A local average in the attractive lattice gas on the hyperoctagon lattice

The infinite hyperoctagon lattice has sites A, B, C and D in each cell (x,y,z). The bonds are A–B, A–C(1,0,0), A–D(0,0,−1), B–C, B–D, C–D(0,1,0) and their translates, where a bare letter means cell 0. Each site holds n = 0 or 1 particles. The Boltzmann weight has a factor 4^(nᵢnⱼ) for each bond and (1/6)^nᵢ for each site. Bound ⟨nᵢ⟩ on site C, averaged over the lattice's symmetries, in any periodic Gibbs state.

Bounds are rounded outwards (lower ones down, upper ones up), and the gaps between them come from the printed numbers.

Averaging over lattice symmetries keeps a state Gibbs. In a Gibbs state any finite set of free sites has Boltzmann probabilities given its boundary (the Dobrushin–Lanford–Ruelle equations), but the boundary's distribution is unknown. So any quantity's average lies between its least and greatest conditional mean, and terms that average to zero by symmetry may be added to it first. The tables give these conditional means, with one boundary state for each distinct row of means, and in each ⟨X⟩ is the wanted average.

Let site 0 = A be free, with the boundary 1 = B, 2 = C(1,0,0), 3 = D(0,0,−1). Take X = n₀ and Y = (n₁ + n₂ + n₃)/3. By symmetry ⟨X⟩ = ⟨Y⟩.
boundary | odds 0:1 | X | Y | X + (27/8)(X − Y) | X + (9/7)(X − Y)
000 | 6:1 | 1/7 | 0 | 5/8 | 0.327
001 | 3:2 | 2/5 | 1/3 | 5/8 | 0.486
011 | 3:8 | 8/11 | 2/3 | 0.932 | 62/77
111 | 3:32 | 32/35 | 1 | 5/8 | 0.804
X + (27/8)(X − Y) is least at 000, 001 and 111, so ⟨X⟩ ≥ 5/8. X + (9/7)(X − Y) is greatest at 011, so ⟨X⟩ ≤ 62/77.

Let sites 0 = A and 1 = B be free, with the boundary 2 = C(1,0,0), 3 = D(0,0,−1), 4 = C, 5 = D. Take X = (n₀ + n₁)/2, Y = (n₂ + n₃ + n₄ + n₅)/4, V = n₀n₁ and W = (n₀n₂ + n₀n₃ + n₁n₄ + n₁n₅)/4. By symmetry ⟨X⟩ = ⟨Y⟩ and ⟨V⟩ = ⟨W⟩.
boundary | odds 00:01:10:11 | X | Y | V | W | X + (33/10)(X − Y) − (29/17)(V − W) | X + (11/6)(X − Y) − (23/24)(V − W)
0000 | 18:3:3:2 | 5/26 | 0 | 1/13 | 0 | 0.696 | 0.471
0001 | 18:12:3:8 | 31/82 | 1/4 | 8/41 | 5/41 | 0.67579 | 0.543
0011 | 18:48:3:32 | 115/202 | 1/2 | 32/101 | 40/101 | 0.933 | 0.772
0101 | 9:6:6:16 | 22/37 | 1/2 | 16/37 | 11/37 | 0.676 | 0.639
0111 | 9:24:6:64 | 79/103 | 3/4 | 64/103 | 123/206 | 0.782 | 1277/1648
1111 | 9:24:24:256 | 280/313 | 1 | 256/313 | 280/313 | 0.677 | 0.7748
X + (33/10)(X − Y) − (29/17)(V − W) is least at 0001, so ⟨X⟩ ≥ 0.6757. X + (11/6)(X − Y) − (23/24)(V − W) is greatest at 0111, so ⟨X⟩ ≤ 1277/1648.

Using every such identity gives a linear program for the boundary states' probabilities. Each row below adds one set of free sites, which replaces any that it contains. Gaps are relative to |⟨nᵢ⟩|, which is 0.738 at the last row's midpoint.
region added | unknowns | ⟨nᵢ⟩ ≥ | ⟨nᵢ⟩ ≤ | gap | time
each single site | 4 | 0.625 | 0.805 | 24% | 0.01 s
A, B | 7 | 0.676 | 0.775 | 13% | <0.01 s
A, B, C | 20 | 0.707 | 0.758 | 6.9% | 0.02 s
A, B, C, D | 16 | 0.707 | 0.752 | 6.1% | 0.01 s
A, B, A(1,0,0), B(1,0,0), C(1,0,0) | 88 | 0.717 | 0.749 | 4.3% | 0.1 s
C(0,−1,0), A, B, C, D, A(0,0,1) | 148 | 0.727 | 0.746 | 2.6% | 0.3 s
A, B, C, D, C(1,0,0), D(0,1,0), A(0,0,1) | 324 | 0.731 | 0.744 | 1.8% | 2 s
A, B, D, A(1,0,0), B(1,0,0), C(1,0,0), A(0,0,1), B(0,0,1) | 780 | 0.7336 | 0.7429 | 1.3% | 17 s

In row 5, the range is [0.327, 0.843] from one region and its own symmetries alone, [0.707, 0.753] with identities between single sites and [0.717, 0.750] with those between pairs. With the weight 4^(nᵢnⱼ) changed to w^(nᵢnⱼ), row 5 gives [0.187, 0.188] at w = 5/3, [0.289, 0.294] at w = 5/2, [0.952, 0.956] at w = 6 and [0.992, 0.993] at w = 10.